Order of two Bloch levels at U in an orthorhombic lattice with space group Pccm

A particle in the infinite continuum has H = −∇² + V, with

V = 0.4 C₁ + 0.3 C₂ − 0.5 C₃
C₁ = cos x
C₂ = cos x cos y
C₃ = sin x sin y cos z

The coordinates are the phases bᵢ·r of the cell's reciprocal basis, so ∇² = ∂x² + 1.5∂y² + 2∂z², with energies in units of ħ²b₁²/2m. Reciprocal vectors G = (h, j, l) have integer entries, and |G|² = h² + 1.5j² + 2l².

At Bloch vector k = (1/2, 0, 1/2), sector A is even under (x, y, z) → (−x, −y, −z) and (x, y, −z). Sector B is even under (−x, y, −z + π), and odd under (x, −y, −z + π). Bound their lowest levels, E_A and E_B, and Δ = E_B − E_A.

Bounds are rounded outwards (lower ones down, upper ones up), and each term in a sum's upper bound is rounded up. Percentages, and bounds on Δ for this V, come from the printed numbers.

Term by term V ≥ −(0.4×1 + 0.3×1 + 0.5×1) = −1.2, and subdividing the cell proves V ≥ v = −0.708.

Sector A has symmetrized waves of kinetic energy 0.75, 2.25, 2.25, …, of which ten are needed.

function | kinetic energy t | mean square
f₁ = cos(x/2) cos(z/2) | 0.75 | 1/4
f₂ = cos(x/2 + y) cos(z/2) | 2.25 | 1/4
f₃ = cos(x/2 − y) cos(z/2) | 2.25 | 1/4
f₄ = cos(3x/2) cos(z/2) | 2.75 | 1/4
f₅ = cos(3x/2 + y) cos(z/2) | 4.25 | 1/4
f₆ = cos(3x/2 − y) cos(z/2) | 4.25 | 1/4
f₇ = cos(x/2 + y) cos(3z/2) | 6.25 | 1/4
f₈ = cos(x/2 − y) cos(3z/2) | 6.25 | 1/4
f₉ = cos(3x/2 + y) cos(3z/2) | 8.25 | 1/4
f₁₀ = cos(3x/2 − y) cos(3z/2) | 8.25 | 1/4

C₁f₁ = (1/2) f₁ + (1/2) f₄
C₂f₁ = (1/4) f₂ + (1/4) f₃ + (1/4) f₅ + (1/4) f₆
C₃f₁ = −(1/8) f₂ + (1/8) f₃ − (1/8) f₅ + (1/8) f₆ − (1/8) f₇ + (1/8) f₈ − (1/8) f₉ + (1/8) f₁₀
Vf₁ = 0.2 f₁ + 0.1375 f₂ + 0.0125 f₃ + 0.2 f₄ + 0.1375 f₅ + 0.0125 f₆ + 0.0625 f₇ − 0.0625 f₈ + 0.0625 f₉ − 0.0625 f₁₀

So f₁ has energy θ = 0.75 + 0.2 = 0.95, and squared couplings (after normalization) w₂ = 0.1375² = 121/6400, w₃ = 0.0125² = 1/6400, w₄ = 0.2² = 0.04, w₅ = 0.1375² = 121/6400, w₆ = 0.0125² = 1/6400, w₇ = 0.0625² = 1/256, w₈ = 0.0625² = 1/256, w₉ = 0.0625² = 1/256 and w₁₀ = 0.0625² = 1/256. Orthogonal to f₁, H ≥ t + v ≥ 2.25 − 0.708 = 1.542. By the Schur complement, any E below 1.542 with Σ w/(t + v − E) ≤ θ − E is a lower bound. At E = 0.876 the sum is 0.0190625/0.666 + 0.04/1.166 + 0.0190625/2.666 + 0.0078125/4.666 + 0.0078125/6.666 ≤ 0.0287 + 0.0344 + 0.0072 + 0.0017 + 0.0012 = 0.0732, and θ − E = 0.074, so E_A ≥ 0.876. Temple's inequality, with variance Σw = 0.09375 and the second level at least 1.542, gives 0.95 − 0.09375/0.592 ≥ 0.791. V averages 0 in f₄, so f₁ + u f₄ has energy (0.95 + 0.4 u + 2.75 u²)/(1 + u²), and u = −0.11 gives E_A ≤ 0.929.

Sector B starts at t = 0.75, 2.25, 2.25, …, of which ten are needed.

function | t | mean square
g₁ = sin(x/2) cos(z/2) − sin(x/2) sin(z/2) | 0.75 | 1/2
g₂ = sin(x/2 + y) sin(z/2) − sin(x/2 − y) cos(z/2) | 2.25 | 1/2
g₃ = sin(x/2 + y) cos(z/2) − sin(x/2 − y) sin(z/2) | 2.25 | 1/2
g₄ = sin(3x/2) cos(z/2) − sin(3x/2) sin(z/2) | 2.75 | 1/2
g₅ = sin(3x/2 + y) sin(z/2) − sin(3x/2 − y) cos(z/2) | 4.25 | 1/2
g₆ = sin(3x/2 + y) cos(z/2) − sin(3x/2 − y) sin(z/2) | 4.25 | 1/2
g₇ = sin(x/2 + y) sin(3z/2) + sin(x/2 − y) cos(3z/2) | 6.25 | 1/2
g₈ = sin(x/2 + y) cos(3z/2) + sin(x/2 − y) sin(3z/2) | 6.25 | 1/2
g₉ = sin(3x/2 + y) sin(3z/2) + sin(3x/2 − y) cos(3z/2) | 8.25 | 1/2
g₁₀ = sin(3x/2 + y) cos(3z/2) + sin(3x/2 − y) sin(3z/2) | 8.25 | 1/2

C₁g₁ = −(1/2) g₁ + (1/2) g₄
C₂g₁ = (1/4) g₂ − (1/4) g₃ − (1/4) g₅ + (1/4) g₆
C₃g₁ = (1/8) g₂ + (1/8) g₃ − (1/8) g₅ − (1/8) g₆ − (1/8) g₇ + (1/8) g₈ + (1/8) g₉ − (1/8) g₁₀
Vg₁ = −0.2 g₁ + 0.0125 g₂ − 0.1375 g₃ + 0.2 g₄ − 0.0125 g₅ + 0.1375 g₆ + 0.0625 g₇ − 0.0625 g₈ − 0.0625 g₉ + 0.0625 g₁₀

Here θ = 0.75 − 0.2 = 0.55, and w₂ = 0.0125² = 1/6400, w₃ = 0.1375² = 121/6400, w₄ = 0.2² = 0.04, w₅ = 0.0125² = 1/6400, w₆ = 0.1375² = 121/6400, w₇ = 0.0625² = 1/256, w₈ = 0.0625² = 1/256, w₉ = 0.0625² = 1/256 and w₁₀ = 0.0625² = 1/256. E must stay below 2.25 − 0.708 = 1.542. At E = 0.496 the sum is 0.0190625/1.046 + 0.04/1.546 + 0.0190625/3.046 + 0.0078125/5.046 + 0.0078125/7.046 ≤ 0.0183 + 0.0259 + 0.0063 + 0.0016 + 0.0012 = 0.0533, and θ − E = 0.054, so E_B ≥ 0.496. Temple's inequality, with variance Σw = 0.09375, gives 0.55 − 0.09375/0.992 ≥ 0.455. V averages 0 in g₄, so g₁ + u g₄ has energy (0.55 + 0.4 u + 2.75 u²)/(1 + u²), and u = −0.09 gives E_B ≤ 0.532.

So far −0.433 ≤ Δ ≤ −0.344, which already puts B lower. Now let P project on a sector's n functions of least kinetic energy, listed above or not. Ritz's upper bound ignores the rest. Schur's lower bound keeps the couplings to them, but lowers V to −0.708 among them. Aronszajn's lowers W = V + 0.708 ≥ 0 to WP(PWP)⁻¹PW, and also bounds the second level, which Temple's inequality needs.

sector | n | Ritz (upper) | Schur | Aronszajn | Temple | (upper − best lower)/splitting | time
A | 1 | 0.950 | 0.877 | 0.882 | 0.791 | 17% | 4 ms
A | 3 | 0.936 | 0.892 | 0.895 | 0.869 | 10% | 4 ms
A | 7 | 0.9099 | 0.9064 | 0.9064 | 0.8931 | 0.88% | 4 ms
A | 17 | 0.906887 | 0.906829 | 0.906830 | 0.906435 | 0.014% | 5 ms
A | 41 | 0.90683520 | 0.90683426 | 0.90683426 | 0.90682151 | 0.00024% | 8 ms
B | 1 | 0.550 | 0.496 | 0.501 | 0.455 | 12% | 4 ms
B | 3 | 0.539 | 0.501 | 0.504 | 0.483 | 8.8% | 4 ms
B | 7 | 0.5136 | 0.5110 | 0.5110 | 0.5035 | 0.66% | 4 ms
B | 17 | 0.511358 | 0.511314 | 0.511315 | 0.511090 | 0.011% | 5 ms
B | 41 | 0.5113183 | 0.5113172 | 0.5113172 | 0.5113068 | 0.00028% | 9 ms

Hence −0.39551800 ≤ Δ ≤ −0.39551596, and B is lower. Among all the levels at this k (uncertified), E_A is shared by bands 3 and 4 and E_B is shared by bands 1 and 2.

First-order perturbation theory gives Δ = −0.4. Second order gives 0.95 − 0.0190625/1.5 − 0.04/2 − 0.0190625/3.5 − 0.0078125/5.5 − 0.0078125/7.5 ≈ 0.90938 for A, which is provably too high, by about 0.64% of |Δ|. For B it gives 0.55 − 0.0190625/1.5 − 0.04/2 − 0.0190625/3.5 − 0.0078125/5.5 − 0.0078125/7.5 ≈ 0.50938, which is provably too low, by about 0.49% of |Δ|.

With λV in place of V, second order predicts Δ ≈ −0.4 λ.

λ | predicted | certified Δ
−1 | 0.400 | [0.395, 0.396]
0.25 | −0.100 | [−0.1000, −0.0999]
0.5 | −0.200 | [−0.200, −0.199]
1 | −0.400 | [−0.396, −0.395]
2 | −0.800 | [−0.760, −0.759]
4 | −1.60 | [−1.23, −1.22]